CH₃ torsion in propionamide: the A–E splitting

The CH₃ group of propionamide (SMILES CCC(N)=O), with the dihedral O–C–C–C near 20°, turns about its C–C bond. In cm⁻¹, on 2π-periodic functions,

H = −5.54 d²/dφ² + V, V = 863(1 − cos 3φ)/2 − 15(1 − cos 6φ)/2.

V was fitted to MP2/def2-TZVP energies along a relaxed scan, and F = 5.54 comes from the reduced moment of inertia; the rounded numbers define H.

H mixes the waves exp(imφ) only within a class of m modulo 3. Let E_A and E_E be the lowest levels for m ≡ 0 and m ≡ 1, and bound δ = E_E − E_A. All claims are about this model, not about experiment.

Bounds, including derived ones, are rounded outwards (lower ones down, upper ones up). Widths, ratios and the difference of two Ritz values come from the printed numbers.

With c = cos 3φ, V = 416.5 − 431.5c + 15c² ≥ 0. The positive function exp(bc) has local energy Hψ/ψ = V + 49.86(bc − b²(1 − c²)). At b = 1.9 that is 236.5054 − 336.766c + 194.9946c², least at c = 0.864, so by Barta's inequality both levels are at least 91.10.

In plane waves the diagonal is 5.54m² + 424, and m is coupled to m ± 3 by −215.75 and to m ± 6 by 3.75. For E_E keep the 5 waves m = −5, −2, 1, 4, 7, whose diagonal entries are 562.5, 446.16, 429.54, 512.64, 695.46. The lowest eigenvector of this block is about (0.262, 0.568, 0.646, 0.413, 0.147), and gives E_E ≤ 104.1.

Since V ≥ 0 and E_E ≤ 104.1, on the omitted waves H − E_E is at least the diagonal matrix 5.54m² − 104.1, which is 250.46 at m = −8, 449.9 at m = 10, 566.24 at m = −11 and 832.16 at m = 13, and larger beyond. Eliminating them (a Schur complement) therefore takes at most Σₘ H_am H_mb/(5.54m² − 104.1) from the block, as a matrix in a and b. The corners lose 215.75²/250.46 + 3.75²/566.24 = 185.88 at m = −5 and 215.75²/449.9 + 3.75²/832.16 = 103.48 at m = 7; the off-diagonal entries beside them lose −3.23 and −1.80, and the diagonal loses 0.0561 at m = −2 and 0.0313 at m = 4. With 82.7 subtracted from its diagonal, the lowered block has the positive pivots 293.9, 209.7, 130.4, 85.39, 3.2. So E_E ≥ 82.7.

Keeping more waves of least |m| in each class gives (fewer than 3 do not bound δ, and are left out):

waves | E_A | E_E | δ | width/final δ | time
3 | [−463, 145] | ≤ 148.6 | no bound | – | 5 ms
5 | [89.8, 102.7] | [82.7, 104.1] | [−20, 15] | 270000 | 20 ms
7 | [97.29, 97.75] | [97.12, 97.92] | [−0.7, 0.7] | 11000 | 30 ms
9 | [97.4676, 97.4764] | [97.464, 97.484] | [−0.013, 0.017] | 230 | 50 ms
11 | [97.469981, 97.470067] | [97.47007, 97.47031] | [0.00000, 0.00033] | 2.6 | 70 ms
13 | [97.46999831, 97.46999874] | [97.4701259, 97.4701274] | [0.0001271, 0.0001291] | 0.016 | 90 ms
15 | [97.4699983795, 97.4699983807] | [97.4701262012, 97.4701262054] | [0.0001278205, 0.0001278259] | 4.2×10⁻⁵ | 100 ms

With 3 waves the omitted floor, 138.5 at |m| = 5, is not above the rounded upper bound 148.6, so E_E has no Schur bound. Barta's bound misses E_A by 6.4, or 50000 times δ, and the Schur bound overtakes it with 7 waves. The two levels' brackets separate with 11 waves. The difference of two Ritz values is no bound: with 9 waves it is 0.0076. For propionamide the splitting is 3.8319 to 3.8322 MHz, 2.31×10⁻⁵ of the free rotor's value 5.54 cm⁻¹.

Changing one thing at a time:

change | waves | E_A | δ | lower end/0.0001278205
CD₃ (F = 2.91) | 21 | [71.179, 71.180] | [2.135×10⁻⁷, 2.136×10⁻⁷] | 0.00167
CT₃ (F = 2.03) | 23 | [59.641, 59.642] | [2.230×10⁻⁹, 2.231×10⁻⁹] | 1.74×10⁻⁵
cos 6φ term dropped | 17 | [100.49, 100.50] | [0.000113488, 0.000113490] | 0.888
coefficient 863 lowered to 730 | 15 | [88.918, 88.919] | [0.0004285, 0.0004286] | 3.35
coefficient 863 raised to 990 | 17 | [105.01, 105.02] | [4.342×10⁻⁵, 4.343×10⁻⁵] | 0.340

Without the term in cos 6φ H is Mathieu's operator with q = 863/49.86 ≈ 17.3085. The deep-well formula 299.16·√(2/π)·q^(3/4)·exp(−4√q) gives 0.0001200, which is 1.06 times the certified 0.000113488.

Gaps and ratios use the printed bounds unless stated. Intermediate decimals and uncertified values are each rounded from full precision. The final splitting is the row with 15 waves.